Bounds on the magnetization curve of the spin-1/2 Heisenberg antiferromagnet on the pendant-spin hexaboride net, J = (1/2, 1, 1)

Spins 1/2 sit on the infinite hexaboride net with one extra site hanging from every site. Its 3D cell has twelve sites (A1 to A6, B1 to B6), and A5(1,0,0) is A5 shifted by (1,0,0) cells. Each cell's 21 bonds form three symmetry classes:
class 1, J₁ = 1/2: A1–A2, A1–A3, A1–A4, A1–A6, A2–A3, A2–A4, A2–A5, A3–A5, A3–A6, A4–A5, A4–A6, A5–A6 (making octahedra)
class 2, J₂ = 1: A1–A5(1,0,0), A2–A6(0,−1,0), A3–A4(0,0,−1) (making dimers)
class 3, J₃ = 1: A1–B1, A2–B2, A3–B6, A4–B5, A5–B4, A6–B3 (to the pendant sites, making dimers)
H = Σ J Sᵢ·Sⱼ − h Σ Sᶻᵢ counts each bond once, with ħ = 1. Bound the ground-state energy per site e at every h ≥ 0, and the field h* at which all spins become polarized.

Decimal bounds and ranges are rounded outwards (lower ends down, upper ends up). Gaps come from the rounded bounds.

Let c₁, c₂, c₃ be the mean of ⟨S·S⟩ over each class, and m that of ⟨Sᶻ⟩, which by site letter is m = (1/2)m(A) + (1/2)m(B). Then e = (1/2)c₁ + (1/4)c₂ + (1/2)c₃ − hm. A piece with total spin T has Tᶻ ≤ T, so any rising line under its levels, plotted against T, is an operator inequality in Tᶻ. Averaged over the piece's symmetry copies, it holds for these means in any state. S₁, S₂, … are a piece's spins as listed, and a sum of spins shares its letter with its quantum number.

The bond A1–A2 has levels −3/4, 1/4 at T = 0, 1, so c₁ ≥ max[−3/4, 2m(A) − 3/4].
The bond A1–A5(1,0,0) likewise gives c₂ ≥ max[−3/4, 2m(A) − 3/4].
The bond A1–B1 likewise gives c₃ ≥ max[−3/4, m(A) + m(B) − 3/4].
(a) On the square pyramid {A1, A2, A6, A3, A4}, K = S₂+S₃, L = S₄+S₅ and T = S₁+K+L give S₁·K + S₁·L + K·L = (1/2)T(T+1) − (1/2)L(L+1) − (1/2)K(K+1) − 3/8. Its lowest level for each T is −2, −1/2, 2 at T = 1/2, 3/2, 5/2, and Tᶻ averages to 5m(A). So
  8c₁ ≥ max[−2, (15/2)m(A) − 11/4, (25/2)m(A) − 17/4].
(b) On the 5-site piece {A1, B1, A5(1,0,0), A2, A3}, K = S₄+S₅, L = S₂+S₃+K and T = S₁+L give 2S₁·L + S₄·S₅ = T(T+1) − L(L+1) + (1/2)K(K+1) − 3/2. Its lowest level for each T is −11/4, −11/4, 9/4 at T = 1/2, 3/2, 5/2, and Tᶻ averages to 4m(A) + m(B). So
  5c₁ + 2c₂ + 2c₃ ≥ max[−11/4, 20m(A) + 5m(B) − 41/4].

Minimizing e under these, with c₁ ≤ 1/4, c₂ ≤ 1/4, c₃ ≤ 1/4, |m(A)| ≤ 1/2 and |m(B)| ≤ 1/2, gives a broken line:
h | optimal c₁, c₂, c₃ | optimal m(A), m(B) | e ≥
0 to 3/5 | 1/20, −3/4, −3/4 | 0, 0 | −43/80
3/5 to 4/5 | −3/20, −3/4, −1/4 | 0, 1/2 | −31/80 − (1/4)h
4/5 to 2 | −1/4, −7/12, −1/6 | 1/12, 1/2 | −17/48 − (7/24)h
2 to 47/16 | −1/4, −11/20, −3/20 | 1/10, 1/2 | −27/80 − (3/10)h
47/16 to 57/16 | −1/16, −3/20, 1/20 | 3/10, 1/2 | −7/160 − (2/5)h
above 57/16 | 1/4, 1/4, 1/4 | 1/2, 1/2 | 5/16 − (1/2)h
As e is concave in h, and its slope is at least −1/2, only the corners need proof, each by a positive combination of the inequalities. For example:
  h = 0: e = (1/20)c₂ + (3/10)c₃ + (1/10)(5c₁ + 2c₂ + 2c₃) ≥ −3/80 − 9/40 − 11/40 = −43/80
  h = 2: e = (1/2)(−m(B)) + (1/4)(c₂ − 2m(A)) + (1/2)(c₃ − m(A) − m(B)) + (1/2)c₁ ≥ −1/4 − 3/16 − 3/8 − 1/8 = −15/16
  h = 57/16: e = (41/32)(−m(B)) + (1/4)(c₂ − 2m(A)) + (1/2)(c₃ − m(A) − m(B)) + (1/32)(16c₁ − 25m(A)) ≥ −41/64 − 3/16 − 3/8 − 17/64 = −47/32

Trial states give upper bounds. In the cone state the spins have azimuth 0° at A1, 120° at A2, 240° at A3, 240° at A4, 0° at A5, 120° at A6, 180° at B1, 300° at B2, 300° at B3, 180° at B4, 60° at B5, 60° at B6, advancing by 180°, 180° and 180° per cell along the axes, and one polar angle θ. So e ≤ −(1/4) sin²θ + (5/16) cos²θ − (1/2)h cos θ, which is least at cos θ = (4/9)h, up to 1.
State 1 has each class-3 bond at its lowest level with T = Tᶻ = 0: c₁ = 0, c₂ = 0, c₃ = −3/4 and m = 0, so e ≤ −3/8.
State 2 has each class-2 bond at its lowest level with T = Tᶻ = 0, and the other spins up: c₁ = 0, c₂ = −3/4, c₃ = 0 and m = 1/4, so e ≤ −3/16 − (1/4)h.
State 3 has all spins up: c₁ = 1/4, c₂ = 1/4, c₃ = 1/4 and m = 1/2, so e ≤ 5/16 − (1/2)h.

The pieces are added one at a time below. Gaps are relative to 0.375, the size of the trial energy at h = 0. The last column is what the inequalities allow once e is at most the trial energy, before that is rounded.
h | e ≥ from bonds | with (a) | with (b) | e ≤ | gap | m over its saturated value
0 | −0.938 | −0.688 | −0.538 | −0.375 (state 1) | 43% | ≤ 0.54
1 | −0.938 | −0.688 | −0.646 | −0.437 (state 2) | 56% | ≤ 0.81
2 | −1.188 | −0.938 | −0.938 | −0.694 (cone) | 65% | 0.22 to 1.00
3 | −1.438 | −1.244 | −1.244 | −1.187 (state 3) | 15% | 0.54 to 1.00

Above h = 57/16 the lower bound equals the polarized state's energy, so h* ≤ 57/16. The cone is lower than that state up to h = 9/4. Small tilts εu, with u = 5, −5, 0, 0, 5, −5, −1, 1, 1, −1, 0, 0 on A1, A2, A3, A4, A5, A6, B1, B2, B3, B4, B5, B6 and reversed with each step along the first or second axis, do better. As Σ(uᵢ − uⱼ)² is 600, 200 and 144 by class, they change a cell's energy by ε²/2 times hΣSᵢuᵢ² − ΣJSᵢSⱼ(uᵢ − uⱼ)² = 52h − 161, which is negative for h < 161/52. So 3.096 ≤ h* ≤ 3.563.